Random isotopes in a harmonic honeycomb bilayer: the zero-point energy

Atoms of mass 1 on the infinite honeycomb bilayer (one layer directly above the other) have one displacement x each. A site has 3 in-plane bonds and 1 interlayer bond. A bond costs ½K(x_i − x_j)², with K = 2 (in-plane) and 1 (interlayer). Independently, with probability 2/3, each atom has its mass multiplied by 2.
Bound the quantum ground-state energy per atom, e, with ħ = 1.

Bounds and ranges, including those in percent, are rounded outwards (lower ends down, upper ends up). Gaps and other percentages come from the printed bounds.

Let ξ = 1 or 1/2 be the factor on an atom's inverse mass, so that ξ_k = ⟨ξᵏ⟩ = 2/3, 1/2, 5/12, 3/8, 17/48. With D the force-constant matrix in mass-weighted coordinates, e = ½ tr √D per atom. This is 1.266731 to 1.266762 if every ξ = 1, and 0.895714 to 0.895736 if every ξ = 1/2. It is jointly concave in the ξ's and, as a trace norm, jointly convex in their square roots. By Jensen's inequality, the uniform crystal with ξ = 2/3 gives e ≤ 1.03431, and that with ξ = 0.6476 ≤ ⟨√ξ⟩² gives e ≥ 1.01938. The latter is also the energy of two pure domains, up to rounding.

At most μ₀ = 1 mode per atom can have ω > 0. The moments μ_k = tr Dᵏ per atom are sums over closed walks on the atoms. Staying has the weight 7/m, and stepping along a bond −K/m. Using one atom j times brings a factor ξ_j:
μ₁ = 7ξ₁ = 14/3
μ₂ = 49ξ₂ + 13ξ₁² = 545/18
μ₃ = 343ξ₃ + 273ξ₁ξ₂ = 2807/12
μ₄ = 2401ξ₄ + 2548ξ₁ξ₃ + 1323ξ₂² + 240ξ₁²ξ₂ + 24ξ₁⁴ = 431347/216
μ₅ = 16807ξ₅ + 22295ξ₁ξ₄ + 24010ξ₂ξ₃ + 4200ξ₁²ξ₃ + 4200ξ₁ξ₂² + 840ξ₁³ξ₂ = 2610797/144

Now 2e sums ω over the modes, and μ_k sums ω²ᵏ. By Hölder's inequality, e ≤ ½√(μ₀μ₁) ≤ 1.0802 and e ≥ ½√(μ₁³/μ₂) ≥ 0.9160. Polynomials that are nonnegative for ω ≥ 0 and have no odd power beyond ω, summed over the modes, do better:
(ω − 1.5)²(ω − 3)²(ω² + 9ω + 24.75) = ω⁶ − 27ω⁴ + 379.6875ω² − 820.125ω + 501.1875 ≥ 0, so 1640.25e ≤ 501.1875μ₀ + 379.6875μ₁ − 27μ₂ + μ₃, or e ≤ 1.0301.
ω(ω − 2)²(ω − 3)²(31ω³ + 310ω² + 1111ω + 1500) = 31ω⁸ − 842ω⁶ + 8623ω⁴ − 50004ω² + 54000ω ≥ 0, so 108000e ≥ 50004μ₁ − 8623μ₂ + 842μ₃ − 31μ₄, or e ≥ 0.9936.

Such polynomials with n double roots need the moments up to μ_2n, and the best roots are Gauss nodes. The moments are exact, from an expansion in the fluctuations of ξ with the listed number of terms.
n | μ_2n/μ_(2n−1) | terms | e ≥ | e ≤ | gap/upper bound | seconds from n − 1 to n
2 | 8.54 | 220 | 0.994 | 1.030 | 3.5% | 0.003
3 | 9.46 | 1268 | 1.0106 | 1.0235 | 1.3% | 0.005
4 | 9.96 | 6751 | 1.0157 | 1.0218 | 0.60% | 0.01
5 | 10.3 | 34605 | 1.0175 | 1.0210 | 0.34% | 0.06
6 | 10.5 | 173863 | 1.01853 | 1.02064 | 0.21% | 0.4
7 | 10.7 | 859559 | 1.01906 | 1.02046 | 0.14% | 2
The moments haven't caught up with the lower bound from uniform crystals, and 1.01938 ≤ e ≤ 1.02046.

The random mixture lies at most 0.11% above two pure domains. At other probabilities, with n = 6 or the domains for the lower bound:
probability | μ₁ | μ₂ | e ≥ | e ≤ | excess over domains
0.1 | 6.65 | 57.0575 | 1.22962 (domains) | 1.23039 | at most 0.062%
0.25 | 6.125 | 49.765625 | 1.17397 (domains) | 1.17509 | at most 0.095%
0.5 | 5.25 | 37.9375 | 1.08122 (domains) | 1.08257 | at most 0.13%
0.75 | 4.375 | 26.515625 | 0.98846 (domains) | 0.98961 | at most 0.12%
0.9 | 3.85 | 19.8575 | 0.93281 (domains) | 0.93359 | at most 0.084%